Quantum Max Cut on a wheel of 6 with spokes to alternate sites, with weights

On 7 qubits, hᵢⱼ = (1 − SWAPᵢⱼ)/2 projects on a singlet. Bound the top eigenvalue λ of Σ w hᵢⱼ over the 9 edges:
w = 3 on 1–7, 3–7, 5–7
w = 2 on 1–2, 1–6, 2–3, 3–4, 4–5, 5–6

Bounds are rounded outwards (lower ones down, upper ones up). Percentages come from the printed bounds, and the share of λ that the matching achieves is rounded down.

Any state's score bounds λ from below. A maximum cut, {1,3,5} | {2,4,6,7}, takes every edge, and scores 21/2 as a product state. Singlets on the matching 1–2, 3–4, 5–7 leave 1/4 on the other edges, and score 7 + 14/4 = 10.5.

From above, a star of d edges has Σh ≤ (d+1)/2, so the positive parts of 2⟨h⟩ − 1 form a fractional matching. Its dual, yᵢ + yⱼ ≥ w with y = 2 on {1,3,5} and 1 on {7} (0 elsewhere), gives λ ≤ (21 + 7)/2 = 14.

Squares of Hermitian operators are nonnegative, and expand by h² = h and {hᵢⱼ, hᵢₖ} = (hᵢⱼ + hᵢₖ − hⱼₖ)/2. Images are under the 6 symmetries generated by (2 6)(3 5) and (1 3)(4 6).
  (2 − (h₁₂ + h₁₆ + h₁₇))² = 4 − 2(h₁₂ + h₁₆ + h₁₇) − 0.5(h₂₆ + h₂₇ + h₆₇), weight 2, 3 images
  (2 − (h₁₇ + h₃₇ + h₅₇))² = 4 − 2(h₁₇ + h₃₇ + h₅₇) − 0.5(h₁₃ + h₁₅ + h₃₅), weight 1
The weighted sum is ≥ 0, with constant 3×2×4 + 4 = 28. Dropping non-edges, each coefficient of −h should reach 2w:
  1–2, 1–6, 2–3, 3–4, 4–5, 5–6: 2×2 = 4
  1–7, 3–7, 5–7: 2×2 + 2 = 6
So λ ≤ 28/2 = 14.

Diagonalization certifies 13.69258 ≤ λ ≤ 13.69259. Measured from the lower end, the stars are 2.2% off and these squares 2.2%. At level k of a hierarchy, a semidefinite program finds the best sum of squares of degree-k polynomials in Paulis or swaps:
  Pauli level 1 (6 moments): λ ≤ 21.0001, 53% off
  swap level 1 (28 moments): λ ≤ 13.7748, 0.60% off
  Pauli level 2 (28 moments): λ ≤ 13.7234, 0.23% off
  swap level 2 (51 moments, 0.2 s): λ ≤ 13.69259, <0.001% off

Uncertified ⟨h⟩ at swap level 1 (in brackets, the top eigenstate), for one edge of each symmetry class: 0.66 (0.66) on 1–2, 0.65 (0.65) on 1–7.

Total spin 7/2 scores 0. For each lower total spin S, the top eigenvalue, and its bound from swap level 1 with ⟨hS²⟩ = S(S+1)⟨h⟩ imposed:
  S = 5/2, irrep [6,1], dimension 7 − 1 = 6: 7; bound 7.001
  S = 3/2, irrep [5,2], dimension 21 − 7 = 14: x/2 ≈ 11.108, where x² − 35x + 284 = 0; bound 11.263
  S = 1/2, irrep [4,3], dimension 35 − 21 = 14: x/2 ≈ 13.693, where x² − 44x + 455 = 0; bound 13.774
Only S = 1/2 has a bound reaching λ.

By the printed squares alone, the matching achieves 10.5/14 ≥ 75.0% of λ.